Lowest level of a polyomino of 15 squares with repulsive, hard and free walls

A B C · ·
· D E F ·
G H I J K
L M N · O

In the union of these 15 unit squares, a particle has the energy ∫|∇ψ|² + ∮αψ², so that ∂ψ/∂n + αψ = 0 on the boundary. Here α = 0 (free, or Neumann) along the right of N; α = ∞ (hard, ψ = 0) along the right of F; and α = 1 on every other wall. Bound the lowest eigenvalue λ, in the continuum. Also bound s = ∫ψ² over the walls with α = 1, for the normalized ground state.

Bounds are rounded outwards (lower ones down, upper ones up). Gaps and the bounds on s come from the printed numbers.

Along a straight run of squares, the energy per unit probability is at least the lowest level of an interval with the same length and end coefficients.

direction | runs | length | α at the ends | level ≥
along x | ABC | 3 | 1, 1 | 0.434
along x | DEF | 3 | 1, ∞ | 0.670
along x | GHIJK | 5 | 1, 1 | 0.208
along x | LMN | 3 | 0, 1 | 0.157
along x | O | 1 | 1, 1 | 1.707
along y | A | 1 | 1, 1 | 1.707
along y | BDHM, CEIN | 4 | 1, 1 | 0.289
along y | FJ, GL, KO | 2 | 1, 1 | 0.740

No square's two runs are cheaper than M's, so slicing gives λ ≥ 0.446.

From above, try a piecewise bilinear ψ with these corner values:

 3  6  8  5  ·  ·
 2  9 15 10  0  ·
 6 14 20 14  0  1
 9 17 20 14  3  1
 6 10 12 12  0  1

Summed over A to O, ∫|∇ψ|² = (172 + 262 + 316 + 366 + 304 + 904 + 438 + 144 + 216 + 960 + 24 + 382 + 376 + 240 + 24)/6 = 2564/3 and ∫ψ² = (982 + 3376 + 3406 + 7752 + 7984 + 1744 + 4980 + 11412 + 10512 + 2640 + 66 + 4156 + 8020 + 7680 + 66)/36 = 18694/9. The integral of ψ² is 1018 where α = 1. So λ ≤ 8427/9347 ≤ 0.9016.

Hersch's method gives each shared edge its own number p, and adds p∫ψ² over that edge to the energy on one side and −p∫ψ² on the other, which changes nothing in total. Each square then separates into intervals with these Robin coefficients at their ends (α at walls), and λ is at least the lowest square's level. The table gives each interval's two coefficients and its ground state, with rounded constants and coordinates measured within the square, and adds up the exact levels, each rounded down.

square | x ends: ground state | y ends: ground state | level ≥
A | (1, −0.96): sinh(0.953x + 1.9) | (1, 1): cos(1.31y − 0.65) | −0.909 + 1.707 = 0.798
B | (0.96, −0.03): cos(0.825x − 0.86) | (−0.43, 1): sin(0.343(1−y) + 0.33) | 0.680 + 0.117 = 0.797
C | (0.03, 1): cos(0.882x − 0.034) | (−0.48, 1): sin(0.185(1−y) + 0.18) | 0.777 + 0.034 = 0.811
D | (1, −0.01): cos(0.853x − 0.86) | (−0.25, 0.43): sin(0.261(1−y) + 0.55) | 0.727 + 0.068 = 0.795
E | (0.01, 0.71): cos(0.763x − 0.013) | (−0.16, 0.48): cos(0.468y + 0.33) | 0.581 + 0.219 = 0.800
F | (−0.71, ∞): sin(0.906(1−x)) | (−0.51, 1): sinh(0.131(1−y) + 0.13) | 0.821 − 0.018 = 0.803
G | (1, −0.55): sinh(0.295x + 0.30) | (0.12, 1): cos(0.942y − 0.13) | −0.088 + 0.887 = 0.799
H | (0.55, −0.04): cos(0.644x − 0.71) | (0.15, 0.25): cos(0.620y − 0.24) | 0.415 + 0.384 = 0.799
I | (0.04, 0.76): cos(0.806x − 0.050) | (0, 0.16): cos(0.390y) | 0.649 + 0.151 = 0.800
J | (−0.76, 0.94): sinh(0.711(1−x) + 0.99) | (1, 0.51): cos(1.14y − 0.72) | −0.506 + 1.300 = 0.794
K | (−0.94, 1): sinh(0.929(1−x) + 1.7) | (0.96, 1): cos(1.30y − 0.64) | −0.864 + 1.677 = 0.813
L | (1, −0.37): sin(0.463x + 0.43) | (1, −0.12): cos(0.763y − 0.92) | 0.214 + 0.582 = 0.796
M | (0.37, −0.06): cos(0.510x − 0.63) | (1, −0.15): cos(0.735y − 0.94) | 0.260 + 0.540 = 0.800
N | (0.06, 0): cos(0.243(1−x)) | (1, 0): cos(0.860(1−y)) | 0.058 + 0.740 = 0.798
O | (1, 1): cos(1.31x − 0.65) | (1, −0.96): sinh(0.953y + 1.9) | 1.707 − 0.909 = 0.798

Hence λ ≥ 0.794, set by J. Subdividing tightens this. Each row below uses the optimal p on its grid for the lower bound, and Rayleigh–Ritz with piecewise biquadratic functions for the upper one. Graded parts grow as 1:3:5:… from both ends.

parts per side | numbers p | functions | lower | upper | gap/upper | time
1 | 19 | 80 | 0.800 | 0.832 | 3.8% | 6 ms
2 equal | 98 | 280 | 0.809 | 0.827 | 2.2% | 10 ms
4 graded | 436 | 1040 | 0.8167 | 0.8236 | 0.84% | 40 ms
8 graded | 1832 | 4000 | 0.8198 | 0.8225 | 0.33% | 0.1 s
16 graded | 7504 | 15680 | 0.82113 | 0.82213 | 0.12% | 0.8 s

If α = 1 is changed to β, the old ground state shows that the new level is at most 0.82213 + (β − 1)s.

β | lower | upper | hence
0.5 | 0.5560 | 0.5576 | s ≤ 0.533
0.9 | 0.7773 | 0.7789 | s ≤ 0.449
1.1 | 0.8605 | 0.8621 | s ≥ 0.383
1.5 | 0.9922 | 0.9938 | s ≥ 0.340

The best biquadratic trial state has s = 0.415, with 35.1% along the bottom of LMN, 12.9% along the left of D, 11.8% along the left of GL, 10.6% along the top of ABC and 29.6% along the other ten.